Relaxation of a shock in a biased exclusion process with up to 2 particles a site

A particle hops from a site with a to a neighbour with b at rate u(a)v(b) times 16/17 to the right and 1/17 to the left, where u(1…2) = 3, 1 and v(0…1) = 1, 4. Detailed balance makes minus the generator similar to a symmetric H = Σhᵢ on the infinite chain. Bound Δ, the infimum of its positive spectrum over finite changes to the empty chain, the full chain and the kink that is empty on the left and full on the right.

All bounds are rounded outwards (lower ones down, upper ones up). The percentage width comes from the printed bounds, as does the percentage after “at least”, which is rounded down.

By occupations, minus the generator has these nonzero blocks on one bond:
01 10: [[3,−3], [−48,48]]/17, eigenvalues 0, 3
02 11 20: [[1,−1,0], [−192,204,−12], [0,−16,16]]/17, characteristic polynomial x(289x² − 3757x + 3100), eigenvalues 0, 0.885, 12.1
12 21: [[4,−4], [−64,64]]/17, eigenvalues 0, 4
The largest eigenvalue of any block is at most 61/5. The slowest blocks on two bonds are
001 010 100: [[3,−3,0], [−48,51,−3], [0,−48,48]]/17, eigenvalues 0, 39/17, 63/17
002 011 020 101 110 200: [[1,−1,0,0,0,0], [−192,207,−12,−3,0,0], [0,−16,17,0,−1,0], [0,−48,0,51,−3,0], [0,0,−192,−48,252,−12], [0,0,0,0,−16,16]]/17, eigenvalues 0, 0.844, 0.942, 2.91, 12.3, …
012 021 102 111 120 201 210: [[7,−4,−3,0,0,0,0], [−64,65,0,−1,0,0,0], [−48,0,49,−1,0,0,0], [0,−192,−192,408,−12,−12,0], [0,0,0,−16,20,0,−4], [0,0,0,−16,0,19,−3], [0,0,0,0,−64,−48,112]]/17, eigenvalues 0, 0.852, 1.14, 3.00, 4.05, …
022 112 121 202 211 220: [[1,−1,0,0,0,0], [−192,208,−4,−12,0,0], [0,−64,68,0,−4,0], [0,−16,0,17,−1,0], [0,0,−64,−192,268,−12], [0,0,0,0,−16,16]]/17, eigenvalues 0, 0.850, 0.942, 3.83, 12.4, …
122 212 221: [[4,−4,0], [−64,68,−4], [0,−64,64]]/17, eigenvalues 0, 52/17, 84/17

Upper bounds. A lone particle or hole has the band w(1 − (8/17)cos k), with w = 3 or 4, so Δ ≤ 27/17. A kink's sector has exactly one zero mode, so by min–max the second level of any truncation is at least Δ. The configurations …0022…, …001122…, …0010122…, …002022…, …0012122… give [[1,−1,0,0,0], [−192,211,−3,−12,−4], [0,−48,58,0,0], [0,−16,0,18,0], [0,−64,0,0,75]]/17, whose lowest level is about 0.000731 and whose second is at most 1.01. A droplet, a few particles in the empty chain or holes in the full one, has no zero mode, so its first level counts. It is taken up to translation, at k = 0. Keeping more and more configurations:
sector of | configurations kept | Δ ≤ | seconds, including any abandoned larger truncations
…0022… | 5, 19, 147 | 1.01, 0.872, 0.819 | 0.7
…00122… | 6, 22, 164 | 2.43, 0.887, 0.823 | 0.8
…00200… | 3, 5, 9, 15, 31 | 0.80756, 0.80710, 0.80710, 0.80710, 0.80710 | 0.04
…002100… | 8, 19, 53, 134, 526 | 0.970, 0.957, 0.957, 0.957, 0.957 | 1
…22022… | 3, 5, 9, 15, 31 | 0.820, 0.819, 0.819, 0.819, 0.819 | 0.04
…220122… | 8, 19, 53, 134, 526 | 0.974, 0.973, 0.973, 0.973, 0.973 | 1

Lower bounds. Let εₘ be the least nonzero level of m consecutive terms with open ends. Terms more than 1 apart commute, so their products are ≥ 0, and ‖h‖ ≤ 61/5. Squaring the block and adding its translates, as Knabe did, then gives Δ ≥ (mεₘ − 61/5)/(m − 1), which no length below makes positive. More flexibly, a semidefinite program makes Σᵢⱼhᵢhⱼ/(m − |i − j|) − γΣhᵢ/m + Y⊗1 − 1⊗Y ≥ 0 on the block, where Y acts on the excited states of m − 1 terms, within each class of strings that they connect. Over all translates Y cancels and only distant products are missing, so H² ≥ γH and Δ ≥ γ.
m | largest matrix | εₘ ≥ | particles in it | unknowns in Y | γ | seconds
2 | 7 | 0.8442 | 2 | 5 | 0.484 | 0.03
3 | 19 | 0.8289 | 2 | 57 | 0.8022 | 0.06
4 | 51 | 0.8210 | 4 | 513 | 0.8060 | 0.3
5 | 141 | 0.8168 | 4 | 4355 | 0.80692 | 22
6 | 393 | 0.8143 | 4 | – | not run | 0.5

What mattered at m = 4. Each version of that inequality is limited by a worst block state (uncertified), whose products at distance 0, 1, … add up to about the best γ, in units of its energy. With Y = 0 it has 13, 37, 37, 13% of its energy on successive terms, whereas Y forces equal shares.
version | % of its energy in the leading parts of h, by particles n on the bond | products by distance | γ
Y = 0 | n = 2: 96, n = 3: 4 | 1.154, −0.426, 0.0002, ≈0 | 0.728
no products beyond distance 1 | n = 2: 97, n = 3: 2, n = 1: 1 | 1.043, −0.293 | 0.749
full | n = 2: 96, n = 1: 4 | 1.056, −0.251, 0.0003, 0.0003 | 0.8060

So 0.80692 ≤ Δ ≤ 0.80710, a width of 0.022% of the upper bound. The sector of …00200… therefore has a level at least 49% below the lone particle's and hole's bands.